Rydberg blockade on a 25-site patch of the triangular lattice, at detuning Δ = 3

25 atoms sit on a triangular grid of spacing 1 (dots are empty):
 .   .   1   2   .   .
   3   .   4   .   5
 6   7   8   9  10  11
   .  12  13  14   .
15  16  17  18  19  20
  21   .  22   .  23
 .   .  24  25   .   .
A radius of 1.3 blockades 42 pairs. No such pair may be doubly excited. In units of half the Rabi frequency, H = −Σ σˣᵢ − Δk on the allowed configurations, where k counts excited atoms and Δ = 3. Bound the lowest energy E₀.

Bounds, including those on Hψ/ψ, ⟨k⟩ and the cliques' levels, are rounded outwards (lower ones down, upper ones up). Widths come from the printed bounds.

Keeping the blockade only inside the cliques {1,2,4}, {3,6,7}, {5,10,11}, {8,9}, {12,13,17}, {14,18,19}, {15,16,21}, {20,23}, {22,24,25} enlarges the space, which can only lower the energy. Each clique is then a superatom whose drive grows as √size, with lowest level −(3 + √(9 + 4×3))/2 > −3.792 and −(3 + √(9 + 4×2))/2 > −3.562, so E₀ ≥ −7×3.792 − 2×3.562 = −33.668.

Off-diagonal elements are ≤ 0, so E₀ ≥ min Hψ/ψ for any ψ > 0 (Barta). The N(k) configurations with k excitations leave at most F(k) atoms free to be excited. Take ψ = 1.34ᵏ. Then Hψ/ψ (last column) is lowest for an excited set that leaves the most free:
k | N | such a set | its free atoms | F | −k/1.34 − 3k − 1.34F ≥
0 | 1 | {} | {1…25} | 25 | −33.5
1 | 25 | {1} | {3,5…25} | 22 | −33.23
2 | 258 | {1,3} | {5,8…25} | 19 | −32.96
3 | 1439 | {1,3,5} | {8,9,12…25} | 16 | −32.68
4 | 4740 | {1,3,5,15} | {8,9,12,13,14,17,18,19,20,22,23,24,25} | 13 | −32.41
5 | 9399 | {1,3,5,15,20} | {8,9,12,13,14,17,18,22,24,25} | 10 | −32.14
6 | 10,859 | {1,3,5,8,14,20} | {15,16,17,21,22,24,25} | 7 | −31.86
7 | 6609 | {1,3,5,8,14,15,17} | {20,23,24,25} | 4 | −31.59
8 | 1680 | {1,3,5,8,14,15,17,20} | {24,25} | 2 | −32.66
9 | 128 | {1,3,5,8,14,15,17,20,24} | {} | 0 | −33.72
So this ψ gives E₀ ≥ −33.72. From above, ψ = 2.5ᵏ weights the rows by N×6.25ᵏ, mostly k = 6 (7.2%), k = 7 (27.4%), k = 8 (43.6%) and k = 9 (20.7%). The unrounded weights give ⟨k⟩ ≥ 7.7557, so E₀ ≤ −(3 + 2/2.5)⟨k⟩ ≤ −29.47.

Now let ψ be any function of k. Barta gives E₀ ≥ −32.35 if every ratio r(k) = ψ(k+1)/ψ(k) has F(k)r(k) ≤ 32.35 − 3k − k/r(k−1). Rounding each down:
  r(0) = 32.35/25 → 1.294
  r(1) = (32.35 − 3 − 1/1.294)/22 → 1.29896
  r(2) = (32.35 − 6 − 2/1.29896)/19 → 1.3058
  r(3) = (32.35 − 9 − 3/1.3058)/16 → 1.31578
  r(4) = (32.35 − 12 − 4/1.31578)/13 → 1.33153
  r(5) = (32.35 − 15 − 5/1.33153)/10 → 1.35949
  r(6) = (32.35 − 18 − 6/1.35949)/7 → 1.41951
  r(7) = (32.35 − 21 − 7/1.41951)/4 → 1.60468
  r(8) = (32.35 − 24 − 8/1.60468)/2 → 1.68229
and finally 32.35 − 27 − 9/1.68229 ≈ 0.00015 ≥ 0. This is a tridiagonal eigenproblem with squared off-diagonals (k+1)F(k) = 25, 44, 57, 64, 65, 60, 49, 32, 18. Rayleigh's upper bound replaces F(k) by its mean (k+1)N(k+1)/N(k), giving 25, 2²×258/25 ≈ 41.3, 3²×1439/258 ≈ 50.2, 4²×4740/1439 ≈ 52.7, 5²×9399/4740 ≈ 49.6, 6²×10859/9399 ≈ 41.6, 7²×6609/10859 ≈ 29.8, 8²×1680/6609 ≈ 16.3, 9²×128/1680 ≈ 6.17.

Or each excited atom brings its own factor:
atoms | neighbours | factor | true occupation ≈
1, 2, 3, 5, 6, 11, 15, 20, 21, 23, 24, 25 | 1: {2,4} | 1.58 | 0.43
4, 7, 10, 16, 19, 22 | 4: {1,2,8,9} | 0.6 | 0.001
8, 9, 12, 14, 17, 18 | 8: {4,7,9,12,13} | 1.58 | 0.45
13 | 13: {8,9,12,14,17,18} | 0.6 | <0.0001
Of the 35,138 configurations, none is worse than the first of these three:
  {1,3,5,8,14,15,17,20,24} excited, none free: −27 − 9/1.58 ≥ −32.697
  {4,7,10,13,16,19,22} excited, none free: −21 − 7/0.6 ≥ −32.667
  none excited, all free: −18×1.58 − 7×0.6 ≥ −32.640
So E₀ ≥ −32.697, against −33.72 with one factor.

Barta's and Rayleigh's bounds, each optimized separately, with parameters counted after symmetry and widths relative to the 4.3177 that driving provably gains below −27:
  ψ(k), from the two tridiagonal eigenvalues (9 parameters): [−32.3500, −29.6480], 63%
  a factor per excited atom (4 parameters, 0.2 s): [−32.6858, −31.0625], 38%
  × a function of k (12 parameters, 0.3 s): [−32.1106, −31.0645], 24%
  × a factor per free atom (15 parameters, 0.5 s): [−31.3908, −31.2569], 3.1%
  × pair factors at distance 2 in the blockade graph (20 parameters, 0.7 s): [−31.3429, −31.3175], 0.59%
  eigenvector (all 35,138 configurations, 0.1 s): [−31.3178, −31.3177]

Eigenvectors also give E₀ ≥ −29.3662 at Δ = 2.75 and −33.3038 at 3.25. By concavity in Δ, the ground state's ⟨k⟩ lies between 4(31.3177 − 29.3662) = 7.806 and 4(33.3038 − 31.3177) = 7.9444.